Stability against breakup of charges (+5, −2, −2, −1) of masses (5, 3, 2, 1)

Four point charges move in continuous three-dimensional space, with H = Σ pᵢ²/2mᵢ + Σᵢ<ⱼ qᵢqⱼ/rᵢⱼ and ħ = 1. Particles 1 to 4 have charges +5, −2, −2, −1 and masses 5, 3, 2, 1. E is the bottom of the spectrum, at zero total momentum. Labels such as 12 name groups of particles. Is there a bound state, and by how much?

All bounds are rounded outwards (lower ones down, upper ones up). Percentages come from the printed numbers and, except the first trial function's, are rounded down.

By the HVZ theorem the continuum starts at the lowest breakup into two fragments. A trial energy proves binding only against lower bounds on those. A fragment with no attraction counts as 0, and a pair with attraction −g/r and ν = 1/mᵢ + 1/mⱼ has −g²/(2ν). Triples are bounded below by a verified local energy (Barta) or by their pairs. Upper bounds come from Gaussians or from their own breakups. Rounded outwards:
12: g = 10, ν = 8/15, energy −93.75
13: g = 10, ν = 0.7, energy [−71.429, −71.428]
14: g = 5, ν = 1.2, energy [−10.417, −10.416]
123: [−129.717, −129.412], at least 38% below its pair 12
124: [−98.045, −97.833], at least 4.3% below its pair 12
134: [−75.682, −75.549], at least 5.7% below its pair 13

The breakups are:
fragments | their charges | energy
123 + 4 | +1, −1 | [−129.717, −129.412]
124 + 3 | +2, −2 | [−98.045, −97.833]
12 + 34 | +3, −3 | −93.75
134 + 2 | +2, −2 | [−75.682, −75.549]
13 + 24 | +3, −3 | [−71.429, −71.428]
14 + 23 | +4, −4 | [−10.417, −10.416]
234 + 1 | −5, +5 | 0
The lowest is 123 + 4. If the lowest breakup has oppositely charged fragments, their 1/r tail binds them. Here every breakup is of that type. So the system is bound whatever a trial function gives.

A first trial function is exp(−Σ aᵢⱼrᵢⱼ²), with a₁₂ = 89, a₁₃ = 32, a₁₄ = 0.21 and the rest zero. Its kinetic energy is (3/2)Σaν ≈ (3/2)(89 × 8/15 + 32 × 0.7 + 0.21 × 1.2) ≈ 105.2. Each ⟨1/r⟩ is √(8/(πΩ)), where Ω is the pair's resistance in a network of conductances aᵢⱼ: Ω₁₂ = 0.01124, Ω₁₃ = 0.03125, Ω₁₄ = 4.762, Ω₂₃ = 0.04249, Ω₂₄ = 4.773, Ω₃₄ = 4.793. The potential energy is −10 × 15.05 − 10 × 9.027 − 5 × 0.7313 + 4 × 7.742 + 2 × 0.7304 + 2 × 0.7289 ≈ −210.5. The total, about −105.3, is 19% short of −129.717.

Sums of such Gaussians, with every aᵢⱼ locally optimized as a random search adds terms, under a growing cap on their widths, give in ball arithmetic the upper bounds U. Margins are relative, and rounded down.
Gaussians | U | margin below −129.717 | below −129.412 (no proof) | seconds
1 | −106.2 | −18.2% | −18.0% | 0.02
3 | −124.5 | −4.03% | −3.80% | 0.1
8 | −129.0 | −0.553% | −0.319% | 0.3
20 | −129.768 | 0.0393% | 0.275% | 0.9
60 | −129.885 | 0.129% | 0.365% | 2.5
200 | −129.899 | 0.140% | 0.376% | 11

U first passes −129.717 with 20 Gaussians. The system is bound, by at least 0.182. A separate splitting of H into triples gives E ≥ −130.54, so the binding energy is at most 1.13.

In the last trial state (⟨1/r⟩ is rounded so as to raise the energy, and ⟨r⟩ is uncertified):
pairs | qᵢqⱼ | ⟨1/r⟩ | ⟨r⟩ | ⟨r⟩ of the pair alone
12 | −10 | 17.490 | 0.0876 | 0.0800
13 | −10 | 11.793 | 0.132 | 0.105
14 | −5 | 0.99609 | 1.55 | 0.360
23 | +4 | 8.5229 | 0.158 | –
24 | +2 | 0.98847 | 1.55 | –
34 | +2 | 0.97725 | 1.55 | –